Li²⁺ in a spherical cavity with a screening cloud: local-energy bounds

In atomic units, H = −½∇² − 3/r + 18 − 96r² acts in the 3D continuum region r < 0.25, with ψ = 0 at r = 0.25. The terms after the first two are the potential of a uniform cloud of charge −3 that fills the ball. Bound E, the lowest level with ℓ = 0, from both sides. Levels are counted within that sector.

Bounds, including intermediate ones, are rounded outwards (lower ones down, upper ones up). Gaps and shortfalls come from the printed numbers.

The terms 18 − 96r² are at least 12. Removing the wall at r = 0.25 lowers every level, to the Coulomb level n = 1, so E ≥ −3²/(2·1²) + 12 = 7.500. A share 0.24 of the kinetic energy holds −3/r above its level n = 1, −4.5/0.24. The other 0.76 sees the empty cavity, whose lowest level exceeds 78.95, so E ≥ 0.76·78.95 − 4.5/0.24 + 12 ≥ 53.25. The tangent 3/r ≤ (3/32)/r² + 24 turns the empty cavity's Bessel order 1/2 into 1/4. That function's first positive zero exceeds 2.78, so E ≥ 2.78²/0.125 − 24 + 12 ≥ 49.82.

Put r = 0.25x and write the radial function as f(x). On 0 < x < 1,
  Hf = [−8x f″ − 16f′ − (12 − 18x + 6x³)f]/x.
The boundary condition is f(1) = 0. If f > 0 inside, E lies between the extremes of the local energy e = Hf/f (Barta). For e to stay finite, f needs f′(0) = −(3/4)f(0) (the cusp) and f″(1) = −2f′(1).

Degree 3 allows:
  f = (1 − x)(4 + x − 2x²) = 4 − 3x − 3x² + 2x³,
  f′ = −3 − 6x + 6x²,
  f″ = −6 + 12x,
  x·Hf = 252x − 210x² − 102x³ + 54x⁴ + 18x⁵ − 12x⁶,
  e = (252 + 42x − 60x² − 6x³ + 12x⁴)/(4 + x − 2x²).
Expand both polynomials in x^j(1 − x)^(4 − j):
j | numerator | denominator | ratio
0 | 252 | 4 | 63.0
1 | 1050 | 17 | 61.8
2 | 1578 | 25 | 63.1
3 | 1008 | 15 | 67.2
4 | 240 | 3 | 80.0
The denominators are positive, so f has no other zero and e is a weighted mean of the ratios. Rows 1 and 4, rounded outwards, prove 61.7 ≤ E ≤ 80.0.

Degree 5 does better:
  f = (1 − x)(156 + 39x − 85x² − 11x³ + 13x⁴) = 156 − 117x − 124x² + 74x³ + 24x⁴ − 13x⁵,
  f′ = −117 − 248x + 222x² + 96x³ − 65x⁴,
  f″ = −248 + 444x + 288x² − 260x³,
  x·Hf = 10164x − 7722x² − 7896x³ + 4866x⁴ + 1332x⁵ − 678x⁶ − 144x⁷ + 78x⁸,
  e = (10164 + 2442x − 5454x² − 588x³ + 744x⁴ + 66x⁵ − 78x⁶)/(156 + 39x − 85x² − 11x³ + 13x⁴).
Expand both polynomials in x^j(1 − x)^(6 − j):
j | numerator | denominator | ratio
0 | 10164 | 156 | 65.154
1 | 63426 | 975 | 65.052
2 | 159216 | 2450 | 64.986
3 | 205296 | 3159 | 64.988
4 | 143136 | 2200 | 65.062
5 | 51168 | 784 | 65.265
6 | 7296 | 112 | 65.143
Rows 2 and 5, rounded outwards, prove 64.986 ≤ E ≤ 65.266. Subdivision sharpens that to 65.025 ≤ E ≤ 65.177, with e least near x = 0.39.

The next level in the sector is Δ ≈ 229 higher. Polynomials fitted to flatten e about a numerical solution's energy, checked exactly, give:
degree | lower | upper | gap/Δ | seconds
5 | 65.00 | 65.12 | 5.2e-4 | 0.008
7 | 65.0568 | 65.0611 | 1.9e-5 | 0.01
9 | 65.058971 | 65.059009 | 1.7e-7 | 0.02

At E ≈ 65.06 the eigenfunction's series begins 1 − 0.75x − 0.793x² + 0.467x³ + 0.161x⁴ − 0.0808x⁵, and f/156 begins 1 − 0.75x − 0.795x² + 0.474x³ + 0.154x⁴ − 0.0833x⁵. The printed f of degree 5 has ⟨r⟩ ≈ 0.1197, against 0.1196 for the eigenfunction (both uncertified). Its bounds are 6.6e-4 Δ apart, while its mean energy is only 1.8e-8 Δ above E (from unrounded values). The comparison bounds fall short of the best upper bound by 0.25 Δ (free atom), 0.052 Δ (shared kinetic energy) and 0.067 Δ (inverse-square tangent).

Local-energy bounds on the lowest level at four values of ℓ:
ℓ | lower | upper
0 | 65.05 | 65.06
1 | 154.92 | 154.93
2 | 261.45 | 261.46
3 | 387.51 | 387.52
So E lies below every level of ℓ = 1, 2 and 3.